Pairing of 19 active electrons in shells of a cubic grain: quasi-spin bounds

Above six frozen levels, the model keeps six levels at ε = 0, 1, 2, 4, 5, 7 (in model units), with room for 3, 3, 3, 6, 3, 3 time-reversed pairs. Of the 19 electrons, one in level 2 stays unpaired (seniority 1), and its fixed energy 1 is left out. With p_j pairs in level j, and S₊ = Σ S_j₊ creating a pair in any state,
H = 2 p₂ + 4 p₃ + 8 p₄ + 10 p₅ + 14 p₆ − G S₊S₋, G = 0.2.
Bound the lowest energy E in this sector.

Bounds are rounded outwards (lower ones down, upper ones up), and the terms that go into them to the safe side. Gaps come from the printed numbers, unless stated otherwise.

Blocking leaves Ω = 3, 2, 3, 6, 3, 3 places for 9 pairs. The levels are quasi-spins 3/2, 1, 3/2, 3, 3/2, 3/2, with S_j₊S_j₋ = p_j(Ω_j − p_j + 1). The Fermi sea p = (3, 2, 3, 1, 0, 0) gives E ≤ 24 − 0.2·(3·1 + 2·1 + 3·1 + 1·6) = 21.2. The total quasi-spin is ≤ 10, so its Casimir gives S₊S₋ ≤ 9·12 = 108 and E ≥ 24 − 0.2·108 = 2.4. The state φ that attains 108 fills each level to 9/20, and has energy (9/20)·136 − 21.6 ≤ 39.600.

Schur complement. The state φ draws 9 of 20 places without replacement, so its energy variance is (9·11/19)·[1328/20 − (136/20)²] ≤ 105.0443. Orthogonal to φ the quasi-spin is ≤ 9, so S₊S₋ ≤ 8·11 and H ≥ 24 − 0.2·88 = 6.4. The lower root of (39.6 − E)(6.4 − E) = 105.0443 gives E ≥ 3.490.

Pair vibrations (RPA). Close the lowest three levels, with eight pairs and energy 16. Let b = S_j₋/√Ω_j above and S_j₊/√Ω_j below. Then b†b is at most the number of excitations and [b, b†] ≤ 1, so Bogoliubov's sum of squares for true bosons, if stable, still bounds H from below. Give the bosons the coupling 0.15, and bound the other 0.05 of G by the Casimir. The modes solve
3/z + 2/(z − 2) + 3/(z − 4) + 6/(8 − z) + 3/(10 − z) + 3/(14 − z) = 1/0.15.
At z = 6.0497 the left side is at most 0.49590 + 0.49387 + 1.46363 + 3.07645 + 0.75944 + 0.37735 < 1/0.15, so this chemical potential is stable, and the roots below that are ≤ 0.4038, 2.3627 and 5.3179. Their shifts from the closed levels give the zero-point energy, and the extra pair counts at the chemical potential, so E ≥ 16 + 6.0497 − (0.4038 − 0) − (2.3627 − 2) − (5.3179 − 4) − 0.05·108 ≥ 14.565.

Two-level pieces. Write H as a sum of five pieces, each with one step of the spectrum and a share of G, so that E is at least the sum of their minima. With q pairs above level k, a piece is tridiagonal in q, for two quasi-spins that Perron–Frobenius makes maximal.
k | piece | quasi-spins | q | lowest ≥
1 | 2 q − 0.002 S₊S₋ | 3/2, 17/2 | 6 to 9 | 11.8495
2 | 2 q − 0.03 S₊S₋ | 5/2, 15/2 | 4 to 9 | 6.2663
3 | 4 q − 0.142 S₊S₋ | 4, 6 | 1 to 9 | −0.8520
4 | 2 q − 0.024 S₊S₋ | 7, 3 | 0 to 6 | −1.3984
5 | 4 q − 0.002 S₊S₋ | 17/2, 3/2 | 0 to 3 | −0.1623
Piece 1 has diagonal (11.85, 13.838, 15.834, 17.838) and off-diagonal −0.002·(√231, √320, √243). Shifted by −11.8495, its pivots are 0.000500, 0.141, 3.98, 6.0 > 0.
Piece 2 has diagonal (6.41, 8.11, 9.93, 11.87, 13.93, 16.11) and off-diagonal −0.03·(√275, √480, √567, √512, √315). Shifted by −6.2663, its pivots are 0.144, 0.121, 0.104, 0.701, 7.01, 9.8 > 0.
Piece 5 has diagonal (−0.162, 3.834, 7.838, 11.85) and off-diagonal −0.002·(√243, √320, √231). Shifted by 0.1623, its pivots are 0.000300, 0.756, 8.00, 12 > 0.
Summing all five, E ≥ 15.703.

Barta. No off-diagonal element of H is positive, so E is at least the least local energy Hψ/ψ of any ψ > 0. With the amplitude Π x_j^p_j on each placement of the 9 pairs, Hψ/ψ = Σ 2ε_j p_j − G[9 + (Σ p_j/x_j)(Σ (Ω_j − p_j) x_j)]. For x = 1, 1, 0.98, 0.278, 0.214, 0.154, the five lowest of the 631 fillings p and the highest are
(3, 2, 0, 4, 0, 0): 36 − 0.2·(9 + 19.3885·4.6) ≥ 16.362
(0, 0, 0, 6, 3, 0): 78 − 0.2·(9 + 35.6015·8.402) ≥ 16.375
(3, 2, 3, 1, 0, 0): 24 − 0.2·(9 + 11.6584·2.494) ≥ 16.384
(0, 0, 0, 3, 3, 3): 96 − 0.2·(9 + 44.2906·8.774) ≥ 16.478
(3, 0, 0, 6, 0, 0): 48 − 0.2·(9 + 24.5828·6.044) ≥ 16.484
(0, 2, 3, 0, 1, 3): 68 − 0.2·(9 + 29.2147·5.096) ≥ 36.424
So E ≥ 16.362.

The projected BCS state (S₁₊ + 0.74 S₂₊ + 0.49 S₃₊ + 0.11 S₄₊ + 0.064 S₅₊ + 0.034 S₆₊)⁹|blocked⟩/9! has a squared norm of about 0.000692, the t⁹ coefficient of (1 + t)³ (1 + 0.5476 t)² (1 + 0.2401 t)³ (1 + 0.0121 t)⁶ (1 + 0.004096 t)³ (1 + 0.001156 t)³. It has ⟨p⟩ ≈ 2.91, 1.89, 2.65, 1.25, 0.231, 0.0672 and, from unrounded values, Σ 2ε_j⟨p_j⟩ ≤ 27.63863 and ⟨S₊S₋⟩ ≥ 43.06134, so E ≤ 27.63863 − 0.2·43.06134 ≤ 19.0264. Barta's least and greatest local energies Hψ/ψ for a converged ψ > 0 (631 components, 40 ms) give 18.9672 ≤ E ≤ 18.9673, with ⟨p⟩ ≈ 2.91, 1.89, 2.65, 1.26, 0.226, 0.0678. That upper bound is a gain of 2.2327 on the sea, of which this projected state misses 2.6%.

The column G = 0.2 gives the gap from each lower bound above to 18.9673, as a share of that gain. The other two use their own gains, and retuned, unrounded bounds.
method | G = 0.05 | G = 0.2 | G = 0.8 | time
Casimir | 5162% | 742% | 69% | <1 ms
Schur | 7066% | 693% | 43% | <1 ms
bosons | 13% | 197% | 42% | 0.2 s
two-level pieces | 391% | 146% | 9.0% | 0.1 s
Barta | 372% | 117% | 6.1% | 70 ms